Rydberg blockade on a king's graph with vacancies (12 atoms), at detuning Δ = 2

12 atoms sit on a square grid of spacing 1 (dots are empty):
  1  2  3  4
  5  6  .  7
  .  .  8  .
  9 10 11 12
A radius of 1.6 blockades 19 pairs: 1–2, 1–5, 1–6, 2–3, 2–5, 2–6, 3–4, 3–6, 3–7, 4–7, 5–6, 6–8, 7–8, 8–10, 8–11, 8–12, 9–10, 10–11, 11–12. No such pair may be doubly excited. In units of half the Rabi frequency, H = −Σ σˣᵢ − Δk on the allowed configurations, where k counts excited atoms and Δ = 2. Bound the lowest energy E₀.

Bounds, including those on Hψ/ψ, ⟨k⟩ and the cliques' levels, are rounded outwards (lower ones down, upper ones up). Widths come from the printed bounds.

Keeping the blockade only inside the cliques {1,2,5,6}, {3,4,7}, {8,11,12}, {9,10} enlarges the space, which can only lower the energy. Each clique is then a superatom whose drive grows as √size, with lowest level −(2 + √(4 + 4×4))/2 > −3.237, −(2 + √(4 + 4×3))/2 = −3 and −(2 + √(4 + 4×2))/2 > −2.733, so E₀ ≥ −3.237 − 2×3 − 2.733 = −11.97.

Off-diagonal elements are ≤ 0, so E₀ ≥ min Hψ/ψ for any ψ > 0 (Barta). The N(k) configurations with k excitations leave at most F(k) atoms free to be excited. Take ψ = 0.85ᵏ. Then Hψ/ψ (last column) is lowest for an excited set that leaves the most free:
k | N | such a set | its free atoms | F | −k/0.85 − 2k − 0.85F ≥
0 | 1 | {} | {1…12} | 12 | −10.2
1 | 12 | {9} | {1…8,11,12} | 10 | −11.68
2 | 47 | {4,9} | {1,2,5,6,8,11,12} | 7 | −12.31
3 | 71 | {4,9,11} | {1,2,5,6} | 4 | −12.93
4 | 35 | {1,3,8,9} | {} | 0 | −12.71
So this ψ gives E₀ ≥ −12.93. From above, ψ = 1.2ᵏ weights the rows by N×1.44ᵏ ≈ 1, 17.3, 97.5, 212, 150. The unrounded weights give ⟨k⟩ ≥ 3.032, so E₀ ≤ −(2 + 2/1.2)⟨k⟩ ≤ −11.11.

Now let ψ be any function of k. Barta gives E₀ ≥ −12.65 if every ratio r(k) = ψ(k+1)/ψ(k) has F(k)r(k) ≤ 12.65 − 2k − k/r(k−1). Rounding each down:
  r(0) = 12.65/12 → 1.054
  r(1) = (12.65 − 2 − 1/1.054)/10 → 0.97
  r(2) = (12.65 − 4 − 2/0.97)/7 → 0.941
  r(3) = (12.65 − 6 − 3/0.941)/4 → 0.865
and finally 12.65 − 8 − 4/0.865 ≈ 0.026 ≥ 0. This is a tridiagonal eigenproblem with squared off-diagonals (k+1)F(k) = 12, 20, 21, 16. Rayleigh's upper bound replaces F(k) by its mean (k+1)N(k+1)/N(k), giving 12, 2²×47/12 ≈ 15.7, 3²×71/47 ≈ 13.6, 4²×35/71 ≈ 7.89.

Or each excited atom brings its own factor:
atoms | neighbours | factor | true occupation ≈
9 | 9: {10} | 1.48 | 0.65
4 | 4: {3,7} | 1 | 0.38
12 | 12: {8,11} | 1.13 | 0.49
1, 5 | 1: {2,5,6} | 0.81 | 0.24
7 | 7: {3,4,8} | 1 | 0.26
10 | 10: {8,9,11} | 1.2 | 0.15
11 | 11: {8,10,12} | 0.96 | 0.21
2 | 2: {1,3,5,6} | 0.81 | 0.14
3 | 3: {2,4,6,7} | 1 | 0.12
6 | 6: {1,2,3,5,8} | 0.81 | 0.11
8 | 8: {6,7,10,11,12} | 0.96 | 0.07
Of the 166 configurations, none is worse than the first of these three:
  none excited, all free: −4×0.81 − 3×1 − 2×0.96 − 1.48 − 1.2 − 1.13 ≥ −11.970
  {4} excited, {1,2,5,6,8…12} free: −2 − 1/1 − 4×0.81 − 2×0.96 − 1.48 − 1.2 − 1.13 ≥ −11.970
  {9} excited, {1…8,11,12} free: −2 − 1/1.48 − 4×0.81 − 3×1 − 2×0.96 − 1.13 ≥ −11.966
So E₀ ≥ −11.970, against −12.93 with one factor.

Barta's and Rayleigh's bounds, each optimized separately, with parameters counted after symmetry and widths relative to the 3.4661 that driving provably gains below −8:
  ψ(k), from the two tridiagonal eigenvalues (4 parameters): [−12.6407, −11.1350], 43%
  a factor per excited atom (11 parameters): [−11.9567, −11.4221], 15%
  × a function of k (14 parameters): [−11.9478, −11.4236], 15%
  × a factor per free atom (21 parameters): [−11.5800, −11.4634], 3.4%
  × pair factors at distance 2 in the blockade graph (34 parameters): [−11.5512, −11.4638], 2.5%
  eigenvector (all 166 configurations): [−11.4662, −11.4661]

Eigenvectors also give E₀ ≥ −10.7154 at Δ = 1.75 and −12.2425 at 2.25. By concavity in Δ, the ground state's ⟨k⟩ lies between 4(11.4661 − 10.7154) = 3.0028 and 4(12.2425 − 11.4661) = 3.1056.